Eight impenetrable particles of unequal masses

Point particles of masses 1, 3, 1, 4, 1, 1, 6 and 4 keep that order in a hard box of length 1. H = −Σ(1/mᵢ)∂ᵢ², and ψ vanishes at every contact, so this is a billiard in an 8-simplex. Bound its ground energy E, in units of π².

Bounds are rounded outwards (lower ones down, upper ones up). Percentages come from the printed bounds.

Equal masses m are free fermions with E = 204/m, and adding mass lowers E, so 34 ≤ E ≤ 204.

Let s₀, …, s₈ be the gaps. Their product φ is positive, and its local energy Hφ/φ, whose minimum is a lower bound (Barta), is 2/(s₀s₁) + 2/(3s₁s₂) + 2/(s₂s₃) + 1/(2s₃s₄) + 2/(s₄s₅) + 2/(s₅s₆) + 1/(3s₆s₇) + 1/(2s₇s₈). Apply AM–GM with the weights (8, 2, 7, 2, 6, 6, 2, 5)/38. The resulting monomial is least at s = (8, 10, 9, 9, 8, 12, 8, 7, 5)/76, so π²E ≥ 8×38³/(5⁵·6¹⁴·7¹⁴·8³⁴·9¹⁸·10¹⁰·12¹⁴·20⁵)^(1/38), or E ≥ 73.47.

Dropping the kinetic energy of every (k + 1)-th particle turns it into a wall that may stand anywhere. A block between walls costs e/length², and by Hölder the blocks together cost at least (Σ∛e)³. Unequal blocks are triangles and tetrahedra, certified by finite elements. Their e and all cube roots are rounded down.

k | frozen particles | blocks' masses and e | cost
1 | 1, 3, 5, 7 | (3) 1/3; (4) 1/4; (1) 1; (4) 1/4 | (0.693 + 0.629 + 1 + 0.629)³ ≥ 25.69
1 | 2, 4, 6, 8 | (1) 1; (1) 1; (1) 1; (6) 1/6 | (1 + 1 + 1 + 0.550)³ ≥ 44.73
2 | 1, 4, 7 | (3, 1) 3.111; (1, 1) 5; (4) 1/4 | (1.459 + 1.709 + 0.629)³ ≥ 54.74
2 | 2, 5, 8 | (1) 1; (1, 4) 2.812; (1, 6) 2.475 | (1 + 1.411 + 1.352)³ ≥ 53.28
2 | 3, 6 | (1, 3) 3.111; (4, 1) 2.812; (6, 4) 1.031 | (1.459 + 1.411 + 1.010)³ ≥ 58.41
3 | 1, 5 | (3, 1, 4) 6.515; (1, 6, 4) 5.857 | (1.867 + 1.802)³ ≥ 49.39
3 | 2, 6 | (1) 1; (1, 4, 1) 10.34; (6, 4) 1.031 | (1 + 2.178 + 1.010)³ ≥ 73.45
3 | 3, 7 | (1, 3) 3.111; (4, 1, 1) 9.474; (4) 1/4 | (1.459 + 2.115 + 0.629)³ ≥ 74.24
3 | 4, 8 | (1, 3, 1) 10.83; (1, 1, 6) 8.718 | (2.212 + 2.058)³ ≥ 77.85

Each particle moves in k of its k + 1 rows, so E ≥ 25.69 + 44.73 ≥ 70.42, E ≥ (54.74 + 53.28 + 58.41)/2 ≥ 83.21 and E ≥ (49.39 + 73.45 + 74.24 + 77.85)/3 ≥ 91.64. From above, try Πsᵃ, with a power a for each gap.

gap | adjacent Σ1/m | a | Σ(1/m)/(2a − 1) | mean s
s₀ | 1 | 3/2 | 1/2 | 4/34.5 = 0.116
s₁ | 1 + 1/3 = 4/3 | 3/2 | 2/3 | 4/34.5 = 0.116
s₂ | 1/3 + 1 = 4/3 | 3/2 | 2/3 | 4/34.5 = 0.116
s₃ | 1 + 1/4 = 5/4 | 3/2 | 5/8 | 4/34.5 = 0.116
s₄ | 1/4 + 1 = 5/4 | 3/2 | 5/8 | 4/34.5 = 0.116
s₅ | 1 + 1 = 2 | 7/4 | 4/5 | 4.5/34.5 = 0.130
s₆ | 1 + 1/6 = 7/6 | 3/2 | 7/12 | 4/34.5 = 0.116
s₇ | 1/6 + 1/4 = 5/12 | 1 | 5/12 | 3/34.5 = 0.087
s₈ | 1/4 | 1 | 1/4 | 3/34.5 = 0.087

With Σ(2a + 1) = 34.5 and the fourth column's sum, Dirichlet's integral gives π²E ≤ 33.5×32.5×(77/15)/4. A polynomial factor improves on it:

degree | terms | E ≤ | excess over 91.64 | time
0 | 1 | 141.6 | 55% | 7 ms
1 | 9 | 139.3 | 52% | 8 ms
2 | 45 | 128.0 | 40% | 10 ms
3 | 165 | 124.4 | 36% | 50 ms

So 91.64 ≤ E ≤ 124.4, where the lower bound is that of k = 3. The last trial state has the mean gaps (0.109, 0.119, 0.121, 0.119, 0.119, 0.139, 0.117, 0.084, 0.073).